Bounds on the spin states of a dimer of σ-, π- and δ-bonded ions with three electrons

The cluster has eight orbitals and three electrons, with model parameters in eV:
- ion A: orbitals σ, π, π′ and δ at ε = 0, with π, π′ and δ raised by 0.5; U = 5, J = 0.8
- ion B: orbitals σ, π, π′ and δ at ε = −1, with π, π′ and δ raised by 0.5; U = 5, J = 0.8
Each atom has Σ εᵢnᵢ + U Σ nᵢ↑nᵢ↓, plus Kanamori's (U − 5J/2)nᵢnⱼ − 2J Sᵢ·Sⱼ + J(c†ᵢ↑c†ᵢ↓cⱼ↓cⱼ↑ + h.c.) for each pair of its orbitals. The hopping −t Σσ (c†ᵢσ cⱼσ + h.c.) has t = 0.8 for A(σ)–B(σ); t = 0.4 for A(π)–B(π) and A(π′)–B(π′); t = 0.1 for A(δ)–B(δ).

E(S) is this finite model's lowest energy with total spin S, measured from 1.1 eV, the rounded minimum without hopping. Which spin is lowest, and how much of the Hilbert space does a proof need?

Bounds are rounded outwards (lower ones down, upper ones up, after a tiny safety margin that can shift even round values). Unless stated otherwise, differences and percentages come from the printed numbers.

Write n(s) for an atom with n electrons and spin s. The atomic multiplets used below are
- A: 0(0) at 0; 1(1/2) at 0 and 0.5; 2(1) at 3.1 and 3.6; 2(0) at 4.4, 4.7 and 8.2
- B: 1(1/2) at −1 and −0.5; 2(1) at 1.1 and 1.6; 2(0) at 2.4 and 2.7; 3(3/2) at 5.8; 3(1/2) at 7.954

Sort the states of spin S into classes by the multiplet on each atom. If a state's parts have lengths xₖ, then ⟨H⟩ ≥ Σ fₖxₖ² − 2Σ τₖₗxₖxₗ, where fₖ is class k's atomic energy and τₖₗ, for l < k, is the norm of the hopping between two classes. So this comparison matrix's lowest eigenvalue bounds E(S) from below. H also conserves the parity of the electron count in each of {A(σ), B(σ)}, {A(π), B(π)}, {A(π′), B(π′)} and {A(δ), B(δ)}, so each parity sector can have its own matrix, and E(S) is at least the least of their bounds. Numerically a lowest state lies in (even, odd, even, even) for S = 1/2 and (odd, odd, odd, even) for S = 3/2. There the matrix has 18 classes for S = 1/2 and six classes for S = 3/2, of which the table lists the main ones.

class | A B | f | τ to earlier rows, S = 1/2 | τ to earlier rows, S = 3/2 | x² at the bound, S = 1/2 | true weight
1 | 1(1/2) 2(1) | 0 | – | no such state | 0.754 | 0.784
2 | 1(1/2) 2(1) | 1.6 − 1.1 = 0.5 | no such state | – | – | –
3 | 1(1/2) 2(1) | 0.5 + 1.1 − 1.1 = 0.5 | no such state | – | – | –
4 | 1(1/2) 2(1) | 1 | – | no such state | 0.004 | 0.0003
5 | 2(1) 1(1/2) | 1 | 0.200 to 1 | no such state | 0.074 | 0.069
6 | 2(1) 1(1/2) | 3.1 − 0.5 − 1.1 = 1.5 | no such state | 0.566 to 2, 0.800 to 3 | – | –
7 | 2(1) 1(1/2) | 3.6 − 1 − 1.1 = 1.5 | no such state | 0.566 to 3 | – | –
8 | 1(1/2) 2(0) | 1.6 | 0.346 to 5 | no such state | 0.026 | 0.018
9 | 1(1/2) 2(0) | 1.8 | 0.899 to 5 | no such state | 0.026 | 0.022
10 | 2(0) 1(1/2) | 2.6 | 0.346 to 1, 0.200 to 8, 0.519 to 9 | no such state | 0.020 | 0.015
11 | 2(0) 1(1/2) | 2.8 | 0.899 to 1, 0.116 to 4, 0.519 to 8, 0.0211 to 9 | no such state | 0.071 | 0.070
12 | 0(0) 3(3/2) | 4.7 | no such state | 0.800 to 2, 0.566 to 3 | – | –
13 | 2(0) 1(1/2) | 6.6 | 0.389 to 1, 0.268 to 4, 0.225 to 8, 0.0486 to 9 | no such state | 0.003 | 0.003
14 | 0(0) 3(1/2) | 6.854 | 0.883 to 1, 0.155 to 4, 0.510 to 8, 0.387 to 9 | no such state | 0.015 | 0.015
the rest | … | … | … | … | 0.007 | 0.004

With their entries unrounded, the whole matrices' lowest eigenvalues are at least −0.5685 and −0.3413. Next, keep all states below a cut in f. Alone they give an upper bound. Keeping their coupling to the rest, whose own block is replaced by floors from its comparison matrix, gives a lower bound. For S = 1/2 the cuts keep 15, 91, 124 and 151 of 168 states. The last row is a verified diagonalization, and the others took 0.3 s in all.

method | E(1/2) | E(3/2)
classes by charge alone | ≥ −1.104 | ≥ −0.858
classes by multiplet | ≥ −0.575 | ≥ −0.342
classes by multiplet and parity | ≥ −0.569 | ≥ −0.342
cut at 1 eV | [−0.569, 0.001] | [−0.342, 0.001]
cut at 3 eV | [−0.543, −0.371] | [−0.342, −0.201]
cut at 6 eV | [−0.542, −0.374] | [−0.342, −0.316]
cut at 10 eV | [−0.542, −0.539] | [−0.342, −0.341]
all states | [−0.5413, −0.5412] | [−0.3413, −0.3412]

For S = 1/2 the multiplet bound in the sector shown misses the last row's upper end by 0.0273 eV, or 5.0% of |E(1/2)|, which measures the gain from hopping. Making the true state's couplings between classes all negative accounts for 97% of the unrounded slack; that part is interference around loops of classes. The ground state is a doublet, and the quartet is 199.9 to 200.1 meV higher. Given its upper bound, the rows down to classes by multiplet already exclude the other spin shown.

With every hopping scaled, the bound by multiplet and parity and a numerical eigenvector give these brackets.

factor | E(1/2) | E(3/2) | width/|E(1/2)|
0.25 | [−0.03338, −0.03323] | [−0.00991, −0.00990] | 0.45%
0.5 | [−0.1362, −0.1340] | [−0.03852, −0.03851] | 1.6%
1.5 | [−1.261, −1.175] | [−0.98878, −0.98877] | 7.3%
2 | [−2.097, −1.939] | [−1.67837, −1.67836] | 8.1%